A sum of squares for an Anderson impurity model on a square pyramid

The operator cᵢσ removes an electron of spin σ, with nᵢσ = c†ᵢσcᵢσ and nᵢ = nᵢ↑ + nᵢ↓. Summing over both spins, over all sites and over the bonds 1–2, 1–4, 1–5, 2–3, 2–5, 3–4, 3–5, 4–5, H = −Σ t(c†ᵢσcⱼσ + h.c.) + Σ U nᵢ↑nᵢ↓ + Σ ε nᵢ. There are N particles. Enclose the lowest eigenvalue E₀ for
  t = −1; U = 8 on site 1 and 0 elsewhere; ε = −2 on site 1 and 0 elsewhere; N = 4

Bounds are rounded outwards (lower ones down, upper ones up). Unless stated otherwise, percentages come from the rounded numbers as printed.

The aim is to write the energy as a constant plus squares A†A, whose means cannot be negative. H is unchanged by complex conjugation, ↑ ↔ ↓ and the site permutation (2 4). Average the ground state over the group that these generate, and write ≃ between operators that then have equal means. Then H ≃ −4n₁↑ + 8c†₁↑c₂↑ + 4c†₁↑c₅↑ + 8c†₂↑c₃↑ + 8c†₂↑c₅↑ + 4c†₃↑c₅↑ + 8n₁↑n₁↓. Take
  A₁ = 3c₁↑ − 3c₃↑ + 4n₁↓c₁↑
    A₁†A₁ = 9n₁↑ + 9n₃↑ + 40n₁↑n₁↓ − (9c†₁↑c₃↑ + 12n₁↓c†₁↑c₃↑ + h.c.) ≃ 9n₁↑ + 9n₃↑ − 18c†₁↑c₃↑ + 40n₁↑n₁↓ − 24n₁↑c†₁↓c₃↓
  A₂ = 3c₁↑ + c₂↑ + 4c₃↑ + 7c₄↑ + 5c₅↑ + n₁↓c₁↑
    A₂†A₂ = 9n₁↑ + n₂↑ + 16n₃↑ + 49n₄↑ + 25n₅↑ + 7n₁↑n₁↓ + (3c†₁↑c₂↑ + 12c†₁↑c₃↑ + 21c†₁↑c₄↑ + 15c†₁↑c₅↑ + 4c†₂↑c₃↑ + 7c†₂↑c₄↑ + 5c†₂↑c₅↑ + 28c†₃↑c₄↑ + 20c†₃↑c₅↑ + 35c†₄↑c₅↑ + n₁↓c†₁↑c₂↑ + 4n₁↓c†₁↑c₃↑ + 7n₁↓c†₁↑c₄↑ + 5n₁↓c†₁↑c₅↑ + h.c.) ≃ 9n₁↑ + 50n₂↑ + 16n₃↑ + 25n₅↑ + 48c†₁↑c₂↑ + 24c†₁↑c₃↑ + 30c†₁↑c₅↑ + 64c†₂↑c₃↑ + 14c†₂↑c₄↑ + 80c†₂↑c₅↑ + 40c†₃↑c₅↑ + 7n₁↑n₁↓ + 16n₁↑c†₁↓c₂↓ + 8n₁↑c†₁↓c₃↓ + 10n₁↑c†₁↓c₅↓
  A₃ = 6c†₁↑ − 4c†₂↑ + 3c†₃↑ − 4c†₄↑ − 4n₁↓c†₁↑
    A₃†A₃ = 77 − 36n₁↑ − 32n₁↓ − 16n₂↑ − 9n₃↑ − 16n₄↑ + 32n₁↑n₁↓ + (24c†₁↑c₂↑ − 18c†₁↑c₃↑ + 24c†₁↑c₄↑ + 12c†₂↑c₃↑ − 16c†₂↑c₄↑ + 12c†₃↑c₄↑ − 16n₁↓c†₁↑c₂↑ + 12n₁↓c†₁↑c₃↑ − 16n₁↓c†₁↑c₄↑ + h.c.) ≃ 77 − 68n₁↑ − 32n₂↑ − 9n₃↑ + 96c†₁↑c₂↑ − 36c†₁↑c₃↑ + 48c†₂↑c₃↑ − 32c†₂↑c₄↑ + 32n₁↑n₁↓ − 64n₁↑c†₁↓c₂↓ + 24n₁↑c†₁↓c₃↓
  A₄ = c†₁↑c₄↑ + 8n₁↑n₁↓
    A₄†A₄ = n₄↑ + 64n₁↑n₁↓ − n₁↑n₄↑ + (8n₁↓c†₁↑c₄↑ + h.c.) ≃ n₂↑ + 64n₁↑n₁↓ − n₁↑n₂↑ + 16n₁↑c†₁↓c₂↓
  A₅ = 6c†₁↑c†₁↓ − 5c†₁↑c†₅↓ (a Q condition, as squares of pairs c†c† are called)
    A₅†A₅ = 61 − 61n₁↑ − 36n₁↓ − 25n₅↓ + 36n₁↑n₁↓ + 25n₁↑n₅↓ + (30c†₁↓c₅↓ − 30n₁↑c†₁↓c₅↓ + h.c.) ≃ 61 − 97n₁↑ − 25n₅↑ + 60c†₁↑c₅↑ + 36n₁↑n₁↓ + 25n₁↑n₅↓ − 60n₁↑c†₁↓c₅↓
  A₆ = c†₅↑c₁↓ (a G condition, as squares of one-body operators are called)
    A₆†A₆ = n₁↓ − n₁↓n₅↑ ≃ n₁↑ − n₁↑n₅↓
  (Σn − 4) ≃ −4 + 2n₁↑ + 4n₂↑ + 2n₃↑ + 2n₅↑, whose mean is 0
Let W = 4A₁†A₁ + 6A₂†A₂ + 2A₃†A₃ + 2A₄†A₄ + A₅†A₅ + 25A₆†A₆ − 61(Σn − 4), and compare it with the energy term by term:
operator | coefficient in W | in 60H
c†₁↑c₂↑ | 6·48 + 2·96 = 480 | 480
c†₁↑c₅↑ | 6·30 + 60 = 240 | 240
c†₂↑c₃↑ | 6·64 + 2·48 = 480 | 480
c†₂↑c₅↑ | 6·80 = 480 | 480
c†₃↑c₅↑ | 6·40 = 240 | 240
n₁↑n₁↓ | 4·40 + 6·7 + 2·32 + 2·64 + 36 = 430 | 480
n₁↑ | 4·9 + 6·9 + 2·(−68) − 97 + 25 − 61·2 = −240 | −240
c†₁↑c₃↑ | 4·(−18) + 6·24 + 2·(−36) = 0 | 0
n₃↑ | 4·9 + 6·16 + 2·(−9) − 61·2 = −8 | 0
n₁↑c†₁↓c₃↓ | 4·(−24) + 6·8 + 2·24 = 0 | 0
n₂↑ | 6·50 + 2·(−32) + 2 − 61·4 = −6 | 0
c†₂↑c₄↑ | 6·14 + 2·(−32) = 20 | 0
n₁↑c†₁↓c₂↓ | 6·16 + 2·(−64) + 2·16 = 0 | 0
n₅↑ | 6·25 − 25 − 61·2 = 3 | 0
n₁↑c†₁↓c₅↓ | 6·10 − 60 = 0 | 0
n₁↑n₂↑ | 2·(−1) = −2 | 0
n₁↑n₅↓ | 25 + 25·(−1) = 0 | 0
1 | 2·77 + 61 − 61·(−4) = 459 | 0
So 60H ≃ W − 459 + 6n₂↑ + 8n₃↑ − 3n₅↑ − 20c†₂↑c₄↑ + 50n₁↑n₁↓ + 2n₁↑n₂↑. As ⟨W⟩ ≥ 0 and products of n's have means in [0, 1] and the other terms in [−½, ½], E₀ ≥ (−459 − 3 − 10)/60 = −118/15 ≥ −7.8667.

For an upper bound, fill the orthogonal orbitals (−1, −1, −1, −1, 3) and (1, −1, 1, −1, 0) with both spins. Then γᵢⱼ = ⟨c†ᵢcⱼ⟩ for one spin is the sum of vᵢvⱼ/|v|² over the orbitals v, so γ₁₁ = γ₂₂ = γ₃₃ = γ₄₄ = 17/52, γ₅₅ = 9/13, γ₁₂ = γ₁₄ = γ₂₃ = γ₃₄ = −9/52, γ₁₅ = γ₂₅ = γ₃₅ = γ₄₅ = −3/13. By Wick's theorem, ⟨nᵢnⱼ⟩ = γᵢᵢγⱼⱼ − γᵢⱼ², without the last term for opposite spins, so ⟨n₁↑n₁↓⟩ = 289/2704. This gives 16·(−9/52) + 16·(−3/13) = −84/13 from the hopping, 8·(289/2704) = 289/338 from the interaction and −4·(17/52) = −17/13 from the site terms. So ⟨H⟩ = −2337/338 ≤ −6.9142.

Hence −7.8667 ≤ E₀ ≤ −6.9142, a gap of 15% of the energy that the trial state gains by hopping (6.462). Numerically (uncertified) E₀ ≈ −7.4084, so the upper bound has 52% of the slack. Of the unrounded lower bound's slack in the ground state, in shares rounded to add up, the squares in turn hold 11%, 7%, 8%, 9%, 18%, 9%, and the leftover terms 38%.